Glauber dynamics of a lattice gas on the dice lattice

Every site of the dice lattice (each hub site has 6 neighbours; each rim site has 3 neighbours) has a particle (●) or none (○). A configuration's weight has a factor 1/3 per bond with both ends occupied, 3 per particle on hub sites and 2 per particle on rim sites. At rate 1 each site is redrawn given the rest. Bound the generator's least nonzero decay rate Δ, for all large periodic systems whose sides are multiples of 6 cells.

All bounds and ranges are rounded outwards (lower limits down, upper ones up). The percentage width comes from the printed bounds.

Dobrushin's bound. A one-site difference between two coupled copies heals at rate 1. It spreads to a neighbour no faster than its influence, the total variation by which it changes that neighbour's law. So Δ ≥ 1 − Σ influence. Throughout, outside neighbours are treated as independent, even if shared or adjacent, which only adds cases. A site's law, as one neighbour (the partner) changes, with one row for each value of its odds:
other neighbours | odds ●:○ without the partner | P(●) if the partner is ●, ○ | influence
hub site:
●●●●● | 1:81 | 1/244, 1/82 | 81/10004
●●●●○ | 1:27 | 1/82, 1/28 | 27/1148
●●●○○ | 1:9 | 1/28, 1/10 | 9/140
●●○○○ | 1:3 | 1/10, 1/4 | 3/20
●○○○○ | 1:1 | 1/4, 1/2 | 1/4
○○○○○ | 3:1 | 1/2, 3/4 | 1/4
rim site:
●● | 2:9 | 2/29, 2/11 | 36/319
●○ | 2:3 | 2/11, 2/5 | 12/55
○○ | 2:1 | 2/5, 2/3 | 4/15
Here weighting hub and rim sites 3:2 multiplies each term by the neighbour's weight over the site's, and 1 − max(4·4/15, (9/2)·1/4) is −1/8, so it fails.

Pairs. Minus the generator is a sum H of projectors hₓ = 1 − (conditional average over site x), which commute unless adjacent, so H² ≥ H + Σ{h,h′} over bonds. Also {h,h′} ≥ −c(th + h′/t) for any t > 0, with c the two sites' maximal correlation given the rest. The largest distinct values:
their odds without each other | joint weights | c²
1:9, 2:1 | [[2,3], [54,27]] | 108²/(5·81·56·30) = 3/175
1:3, 2:3 | [[2,9], [18,27]] | 108²/(11·45·20·36) = 9/275
1:3, 2:1 | [[2,3], [18,9]] | 36²/(5·27·20·12) = 1/25
1:1, 2:9 | [[2,27], [6,27]] | 108²/(29·33·8·54) = 9/319
1:1, 2:3 | [[2,9], [6,9]] | 36²/(11·15·8·18) = 3/55
1:1, 2:1 | [[2,3], [6,3]] | 12²/(5·9·8·6) = 1/15
So c ≤ 0.2582. Then weighting hub and rim sites 7:5 multiplies each term by the neighbour's weight over the site's, and 1 − max((30/7)·0.2582, (21/5)·0.2582) is about −0.11, so it fails.

The coefficient of h may depend on the other sites, which h leaves alone. An exact check shows {h,h′} + ah + a′h′ ≥ 0 with these a, listed by the site's odds without its partner, for partner ●, ○:
hub site: 1:81 → 0.15, −0.005; 1:27 → 0.182, 0.002; 1:9 → 0.225, 0.023; 1:3 → 0.279, 0.065; 1:1 → 0.323, 0.126; 3:1 → 0.274, 0.151
rim site: 2:9 → 0.301, 0.197; 2:3 → 0.353, 0.298; 2:1 → 0.307, 0.301
Over its bonds, a site's a add up, for example, to 3·0.023 + 3·0.279 = 0.906 amid ●●●○○○ (hub); 4·0.065 + 2·0.323 = 0.906 amid ●●○○○○ (hub); 5·0.126 + 0.274 = 0.904 amid ●○○○○○ (hub); 6·0.151 = 0.906 amid ○○○○○○ (hub); 0.197 + 2·0.353 = 0.903 amid ●●○ (rim); 2·0.298 + 0.307 = 0.903 amid ●○○ (rim); 3·0.301 = 0.903 amid ○○○ (rim). The largest possible sum is 0.906, so Δ ≥ 0.094.

Clusters. A semidefinite program shares the products in H² among the bonds and the connected sets of k sites, so that each set's Σb{h,h′} + Σah is ≥ 0 for every boundary. Then Δ ≥ 1 − Σa, summed over the sets that contain a site.
k | shapes | boundary cases | Δ ≥ (each a constant) | Δ ≥ (each a depends on the neighbours) | unknowns in the latter | seconds
2 | 1 | 18 | fails (≈ −0.095) | 0.0981 | 18 | 0.03
3 | 2 | 90 | fails (≈ −0.056) | 0.124 | 61 | 0.2
4 | 4 | 339 | 0.00804 | 0.144 | 136 | 2
Without the positive products of non-neighbours, k = 4 gives 0.118.

Upper bound. Δ ≤ ⟨H²⟩/⟨H⟩ for any test function. Take Σεₓuₓ, with u = 1, 0 on ●, ○ and ε alternating in sign, of size 2:1 on hub and rim sites. With dₓ = hₓuₓ, the ratio is 1 + 2Σ_bonds Re(ε*ε′)⟨dd′⟩/Σ_sites |ε|²⟨d²⟩. Each average lies between its extremes over all boundary conditions of a surrounding patch:
patch | ⟨d²⟩ hub | ⟨d²⟩ rim | ⟨dd′⟩ | Δ ≤
9 sites (0.03 s) | 0.062 to 0.2 | 0.163 to 0.228 | 0.0165 to 0.049 | 0.685
14 sites (0.05 s) | 0.064 to 0.165 | 0.176 to 0.224 | 0.0169 to 0.0355 | 0.634
20 sites (0.6 s) | 0.068 to 0.146 | 0.199 to 0.224 | 0.0175 to 0.0339 | 0.594
Per cell, the last is 1 + (−24·0.0175)/(4·0.146 + 2·0.224). So 0.144 ≤ Δ ≤ 0.594, a width of 76% of the upper bound.